Weighted clusters for the spin-3/2 Heisenberg model on a six-coordinated tetragonal net, J = (1, −1)

Spins 3/2 sit on an infinite six-coordinated tetragonal net. Its 3D cell has eight sites (A1 to A8), and A2(1,0,0) is A2 shifted by (1,0,0) cells. Each cell's 24 bonds form two symmetry classes:
class 1, J₁ = 1: A1–A2, A1–A2(1,0,0), A1–A4, A1–A4(0,−1,0), A2–A5, A2–A5(0,−1,0), A3–A6, A3–A6(1,0,0), A3–A8, A3–A8(0,−1,0), A4–A5, A4–A5(1,0,0), A6–A7, A6–A7(0,−1,0), A7–A8, A7–A8(−1,0,0) (making sheets)
class 2, J₂ = −1: A1–A3, A1–A7(0,0,−1), A2–A6(0,1,0), A2–A8(−1,0,−1), A3–A5(0,−1,1), A4–A6(1,1,−1), A4–A8, A5–A7(0,1,0) (making chains)
H = Σ J Sᵢ·Sⱼ counts each bond once, with ħ = 1. Bound the ground-state energy per site, e.

Bounds are rounded outwards (lower ones down, upper ones up), and a tiny safety margin can shift even round values. Gaps and percentages come from the printed numbers.

Let c₁, c₂ be the means of ⟨S·S⟩ over each class. Then e = 2c₁ − c₂. Adding angular momenta shows −c₂ ≥ −9/4 on a bond and 4c₁ ≥ −21/2 on a four-arm star (A1, A2, A4, A2(1,0,0), A4(0,−1,0)). Multiplying by 1 and 0.5 and summing gives e ≥ −7.5000.

Any state bounds e from above. These repeat a unit along the given cell vectors, perhaps with commuting or disjoint gates on top, so that interval arithmetic can evaluate them on the infinite lattice.
optimized unit | repeated by | e ≤
eight unentangled spins | (1,0,0) (0,1,0) (0,0,1) | −6.75 + 10⁻⁶
eight spins with 24 commuting gates exp(−iθSᶻSᶻ), one a bond, in local axes | (1,0,0) (0,1,0) (0,0,1) | −7.0095
two 8-site clusters | (1,0,0) (0,1,1) (0,1,−1) | −6.9198
two 8-site clusters joined by eight 2-site gates | (1,0,0) (0,1,1) (0,1,−1) | −6.9908

For Anderson's cluster bound, spread one cell's total couplings, 16 for c₁ and −8 for c₂, over the matching terms in a cluster, to make an operator W. Averaged over its symmetry copies, ⟨W⟩ = 8e in the ground state, so e ≥ λ/8 for its lowest eigenvalue λ. The weights can be tuned, and other terms added with weights that cancel over equivalent places, since neither changes that average. These are five of 35 clusters tried with tuned weights, each the best trade-off of bound and simplicity in its size range, except IV, picked as a weaker contrast:
I, a class-1 bond with two of its ten neighbours: A1, A2, A5(0,−1,0), A7(0,0,−1)
II, a class-1 square with one of its 16 neighbours: A1, A2, A5, A4, A7(0,0,−1)
III, a class-1 bond with four of its ten neighbours: A1, A2, A4, A5, A5(0,−1,0), A7(0,0,−1)
IV, a hexagon: A1, A2, A5(0,−1,0), A7, A8, A3
V, A1 with four of its six neighbours and three further sites: A1, A2, A4(0,−1,0), A5(0,−1,0), A3, A7(0,0,−1), A5, A5(1,−1,0)

The table has certified lower bounds on e, with the number of free weights in brackets. The gap is from a row's best bound to the best trial state's energy, relative to that energy's magnitude, 7.0095.
cluster | sites | bonds by class | equal weights | tuned weights | added pair terms | added four-site terms | gap | seconds
I | 4 | 2+1 | −8.0367 | −8.0116 (1) | −8.0114 (2) | none free | 14% | 0.1
II | 5 | 4+1 | −7.8748 | −7.8503 (3) | −7.8503 (8) | −7.8503 (9) | 12% | 0.1
III | 6 | 5+1 | −7.6821 | −7.6171 (4) | −7.6050 (10) | −7.6049 (11) | 8.5% | 0.6
IV | 6 | 4+2 | −7.8809 | −7.8809 (1) | −7.8809 (4) | none free | 12% | 0.1
V | 8 | 6+2 | −7.5479 | −7.4939 (2) | −7.4939 (4) | not run | 6.9% | 18
On V, tuned weights close 10% of the gap from −7.5479 and added pair terms none. The 5 sites of II beat the 6 of IV by 0.0306.

Number the sites of V from 1 to 8. Each row's terms share its weight evenly.
for | terms | equal weight | mean in a ground state of that W | tuned weight
c₁ | 1–2, 1–3 | 16/3 | −2.460 | 8
c₁ | 2–4, 3–4 | 16/3 | −2.691 | 4.2
c₁ | 2–7, 3–8 | 16/3 | −2.872 | 3.8
c₂ | 1–5, 1–6 | −8 | 2.200 | −8
Equal weights let c₁ be −2.872 on 2–7 but −2.460 on the equivalent 1–2. Tuning gives these two terms the weights 1.9 and 4.0, and both means become −2.664 in a mixture of the tuned W's lowest states. For total Sᶻ = 4, 5, 6, 7, 8, W's lowest levels are −59.9506, −59.9506, −59.9506, −51.6970, −41.8763, and no other sector goes below the least of them. With these rounded weights, interval Cholesky factorization proves W ≥ −59.9506, so e ≥ −7.4939.

So −7.4939 ≤ e ≤ −7.0095, which is 0.2595 to 0.7439 below the unentangled state's −6.75. Quantum Monte Carlo on 1152 sites at temperature 1/20 gives an uncertified −7.0493 ± 0.0015, 92% of the way from the lower bound to the upper.
uncertified mean | optimum of cluster V | best trial state | difference × coefficient in e
c₁ | −2.6641 | −2.4237 | 0.4808
c₂ | 2.1657 | 2.1621 | 0.0036
The last column adds up to 0.4844, which is cluster V's gap.

Retuning cluster III, without added terms, at other values of J₂ gives these bounds, beside its uncertified means:
J₂ | e ≥ | c₁ | c₂
−1.75 | −9.2767 | −2.69 | 2.22
−1.5 | −8.7216 | −2.70 | 2.22
−1.25 | −8.1682 | −2.70 | 2.21
−0.75 | −7.0698 | −2.72 | 2.18
−0.5 | −6.5288 | −2.73 | 2.15
0 | −5.5001 | −2.75 | 1.61
Used as a trial state at another J₂, the original ground state has energy e + (c₂)(J₂ + 1), which can't be below that row's bound. Since e ≤ −7.0095, J₂ = 0 gives c₂ ≥ (−5.5001 + 7.0095)/1 ≥ 1.509.